Free energy of a mixed-spin Heisenberg cluster of six sites

Quantum spins a of size 1/2 and b, c, d, e, f of size 1 have H = ΣJ S·S′ = a·b + a·c + a·d + a·e + 2 (b·d + b·f + c·d + c·f). With ħ and Boltzmann's constant 1, bound F = −T ln Z at T = 2.

Bounds are rounded outwards (lower ones down, upper ones up), and the gaps between them come from the printed numbers.

There are 2 × 3⁵ = 486 states. With X = S(S + 1) = 3/4 and 2, the means mₙ of Hⁿ over them are m₁ = 0, m₂ = ΣJ²XX′/3 = (4×(3/4)×2 + 4×4×2²)/3 = 70/3 and, with two triangles, abd and acd, m₃ = (2/3)ΣΠ(JX) − ΣJ³XX′/6 = (2/3)(2×6) − 134/6 = −43/3. Exact integer traces give the next ones as 28565/18, −328595/108, 1201681/8, −236027239/432.

Adding angular momenta, a·(b + c + d + e) ≥ −5/2, 2 d·(b + c) ≥ −6 and 2 f·(b + c) ≥ −6, so H ≥ −29/2. Parallel spins give the ceiling 10.

Z/486 is the mean over the spectrum of φ(x) = exp(−(1/2)x), whose derivatives alternate in sign. A Gauss, Radau or Lobatto rule replaces the spectrum by a few weighted nodes with the same first K moments. It fixes none, one or both of those two ends as nodes, and the others are the roots of an orthogonal polynomial. By Hermite's remainder it overestimates Z if it has a node at −29/2, and otherwise underestimates it.
K = 2: Radau gives (280/2803) φ(−29/2) + 0.9001 φ(140/87) ≈ 140.66 + 0.40, so F ≥ −22.271.
   Radau gives (30/37) φ(−7/3) + (7/37) φ(10) ≈ 2.604 + 0.001, so F ≤ −14.287.
K = 3: Lobatto gives 0.04713 φ(−29/2) + 0.8232 φ(−272/365) + 0.1297 φ(10) ≈ 66.36 + 1.19 + 0.0009, so F ≥ −20.799.
   Gauss, from the roots of 210x² + 129x − 4900, gives 0.46827 φ(−5.1474) + 0.5317 φ(4.533) ≈ 6.141 + 0.055, so F ≤ −16.020.
K = 4: Radau, from the roots of 56073x² − 167901x − 982756, gives 0.02459 φ(−29/2) + 0.6118 φ(−2.949) + 0.3636 φ(5.943) ≈ 34.63 + 2.67 + 0.02, so F ≥ −19.612.
   Radau, from the roots of 52170x² + 311145x − 566072, gives 0.24505 φ(−7.425) + 0.6711 φ(1.461) + 0.083895 φ(10) ≈ 10.04 + 0.32 + 0.0006, so F ≤ −17.048.
K = 5: Lobatto, from the roots of x² + 2.6712x − 13.304, gives 0.01349 φ(−29/2) + 0.3652 φ(−5.220) + 0.5517 φ(2.549) + 0.06961 φ(10) ≈ 19.00 + 4.97 + 0.15 + 0.0005, so F ≥ −18.739.
   Gauss, from the roots of x³ + 1.677x² − 66.98x − 24.79, gives 0.14622 φ(−8.8943) + 0.6508 φ(−0.3675) + 0.2030 φ(7.585) ≈ 12.485 + 0.782 + 0.005, so F ≤ −17.543.
K = 6: Radau, from the roots of x³ − 2.17825x² − 55.4387x + 42.7732, gives 0.0084159 φ(−29/2) + 0.232391 φ(−6.84043) + 0.6077 φ(0.7569) + 0.1515 φ(8.262) ≈ 11.850 + 7.106 + 0.416 + 0.002, so F ≥ −18.301.
   Radau, from the roots of x³ + 8.3094x² − 27.424x − 96.759, gives 0.087520 φ(−10.078) + 0.49644 φ(−2.338) + 0.35933 φ(4.107) + 0.056711 φ(10) ≈ 13.506 + 1.598 + 0.046 + 0.0004, so F ≤ −17.808.

Twenty traces took 0.09 s. Gaps are relative to −T ln 486 − F, which is 5.59 at the last row's midpoint, and some odd K are skipped.
K | F ≥ | F ≤ | gap
6 | −18.301 | −17.808 | 8.8%
7 | −18.068 | −17.900 | 3.0%
8 | −17.999 | −17.944 | 0.98%
9 | −17.970 | −17.955 | 0.27%
10 | −17.9625 | −17.9587 | 0.068%
12 | −17.96031 | −17.96010 | 0.0038%
14 | −17.9601887 | −17.9601807 | 0.00014%
15 | −17.9601839 | −17.9601825 | 2.5×10⁻⁵%
For the lower bound at K = 6, the bond-by-bond floor −20 gives −19.235, and the floor −13.16 from a certified diagonalization gives −18.154.

The susceptibility has χT = tr M²e^(−H/T)/Z, with M = ΣSᶻ. The same rules bound that trace, on the spectrum weighted by M², and it is divided by the opposite bound on Z. The mean of M² over all states is ΣX/3 = 43/12, that of M²H is (2/9)ΣJXX′ = 76/9, and higher powers of H give 5551/54, 57065/108, 1517251/216, 18381353/432. With K = 12:
T | F ≥ | F ≤ | χT ≥ | χT ≤
8 | −50.980 | −50.979 | 2.674 | 2.675
4 | −27.742 | −27.741 | 2.026 | 2.027
2 | −17.961 | −17.960 | 1.294 | 1.296
1 | −14.65 | −14.60 | 0.75 | 0.82
1/2 | −13.98 | −13.47 | 0.14 | 1.93